The best order of 6 unequal ions in a linear harmonic trap

6 classical particles move on the x axis: 3 of kind A (charge q = 1, trap energy 0.5x²), 2 of kind B (charge q = 3, trap energy 1.5x²) and 1 of kind C (charge q = 4, trap energy 2x²). A pair at distance r adds qq′/r. Find the order in the ground state, and enclose its energy E₀.

Bounds, including the cost of other orders, are rounded outwards (lower ones down, upper ones up), and the closest rival's energy down and its slack up. Percentages come from the printed bounds.

Clusters first. Write each trap energy as kx²/2. The k total 13, so Lagrange's identity bounds the trap energy below by Σ_pairs kk′r²/26, and each pair can be minimized alone.
pair | number | energy | best r | minimum
AA | 3 | (1/26)r² + 1/r | 2.351 | 0.6379
AB | 6 | (3/26)r² + 3/r | 2.351 | 1.9138
AC | 3 | (2/13)r² + 4/r | 2.351 | 2.5517
BB | 1 | (9/26)r² + 9/r | 2.351 | 5.7414
BC | 2 | (6/13)r² + 12/r | 2.351 | 7.6552
So E₀ ≥ 42.10. The sum of a triple's three such pair energies has the minimum (certified as below) AAA 2.135 (×1), ABA 4.787 (×6), ACA 6.083 (×3), ABB 10.365 (×3), ACB 12.994 (×6), BCB 23.302 (×1). Each pair lies in 4 triples, and dividing the total by 4 gives E₀ ≥ 45.36. The 15 clusters of 4, divided by 6, give 48.21. The 6 clusters of 5, divided by 4, give 50.56.

In a fixed order each pair energy is convex in x′ − x, so it lies above its tangent at trial positions, a constant force qq′/r². The particles then decouple. With G the net force on one from the others, minimizing kx²/2 − Gx gives E ≥ E_trial − Σ (kx − G)²/(2k) for that whole order. Take AABCBA at −3.01, −2.21, −1.19, 0.22, 1.68, 2.88. For each later particle, a row gives the distance, the pair energy and the force on that particle.
A₁ | 0.8, 1.25, 1.563 | 1.82, 1.64835, 0.906 | 3.23, 1.23839, 0.383 | 4.69, 0.63966, 0.136 | 5.89, 0.16978, 0.029
A₂ | 1.02, 2.94118, 2.884 | 2.43, 1.64609, 0.677 | 3.89, 0.77121, 0.198 | 5.09, 0.19646, 0.039
B₃ | 1.41, 8.51064, 6.036 | 2.87, 3.13589, 1.093 | 4.07, 0.7371, 0.181
C₄ | 1.46, 8.21918, 5.63 | 2.66, 1.50376, 0.565
B₅ | 1.2, 2.5, 2.083
particle | G | kx | slack
A₁ | −3.017 | −3.01 | 2.5×10⁻⁵
A₂ | −2.235 | −2.21 | 0.00031
B₃ | −3.52 | −3.57 | 0.00042
C₄ | 0.901 | 0.88 | 5.5×10⁻⁵
B₅ | 4.974 | 5.04 | 0.00073
A₆ | 2.897 | 2.88 | 0.00014
The rows' pair energies sum to 4.94618 + 5.55494 + 12.38363 + 9.72294 + 2.5, and the trap adds 17.57385. The minimum for AABCBA is therefore in [52.6798, 52.6816].

trial for AABCBA | lower | upper | gap/E₀
equal spacing 1.2 from −3.3, matched to the equilibrium | 46.3 | 54.1 | 15%
equilibrium rounded to 0.1 | 52.607 | 52.695 | 0.17%
equilibrium rounded to 0.01 | 52.6798 | 52.6816 | 0.0034%
equilibrium rounded to 0.001 | 52.681302 | 52.681314 | 2.3×10⁻⁵%
Measured from the final upper bound, the cluster bounds leave 20%, 14%, 8.5% and 4.0%.

The closest rival, AACBBA, taken at −2.98, −2.17, −1.01, 0.39, 1.7, 2.9, has the unbalanced forces −0.005, 0.025, 0.025, −0.046, 0.032, −0.011, so it can't go below its energy less its slack, 52.7498 − 0.0010 = 52.7488. Certifying all 30 orders (up to reflection) at their equilibria, in interval arithmetic, took 0.05 s. The table has the lowest 14 and the highest two.
rank | order | spacings | E, at least
1 | AABCBA | 0.80, 1.02, 1.41, 1.46, 1.20 | 52.681311
2 | AACBBA | 0.81, 1.16, 1.40, 1.31, 1.20 | 52.7497
3 | AABBCA | 0.80, 1.02, 1.27, 1.42, 1.35 | 52.904
4 | ABACBA | 1.19, 0.95, 1.03, 1.45, 1.20 | 52.932
5 | ABBACA | 1.19, 1.29, 0.90, 1.04, 1.34 | 53.188
6 | ABABCA | 1.18, 0.93, 0.90, 1.41, 1.35 | 53.195
7 | AABCAB | 0.80, 1.02, 1.40, 1.06, 1.01 | 53.203
8 | AAACBB | 0.78, 0.68, 1.06, 1.39, 1.39 | 53.236
9 | AAABCB | 0.77, 0.67, 0.93, 1.38, 1.54 | 53.307
10 | AACBAB | 0.81, 1.16, 1.38, 0.93, 0.99 | 53.311
11 | AABACB | 0.79, 1.01, 0.91, 1.01, 1.53 | 53.380
12 | AACABB | 0.81, 1.15, 1.01, 0.91, 1.37 | 53.407
13 | ABACAB | 1.18, 0.94, 1.02, 1.05, 1.00 | 53.461
14 | ABCAAB | 1.20, 1.44, 1.00, 0.61, 0.96 | 53.584
29 | BAAABC | 0.94, 0.58, 0.56, 0.85, 1.44 | 54.94
30 | BBAAAC | 1.35, 0.85, 0.56, 0.57, 1.02 | 55.00
The first equilibrium's energy is at most 52.681312. So 52.681311 ≤ E₀ ≤ 52.681312, and the ground state is AABCBA. Any inequivalent order costs at least 0.068 more, about 0.13% of E₀.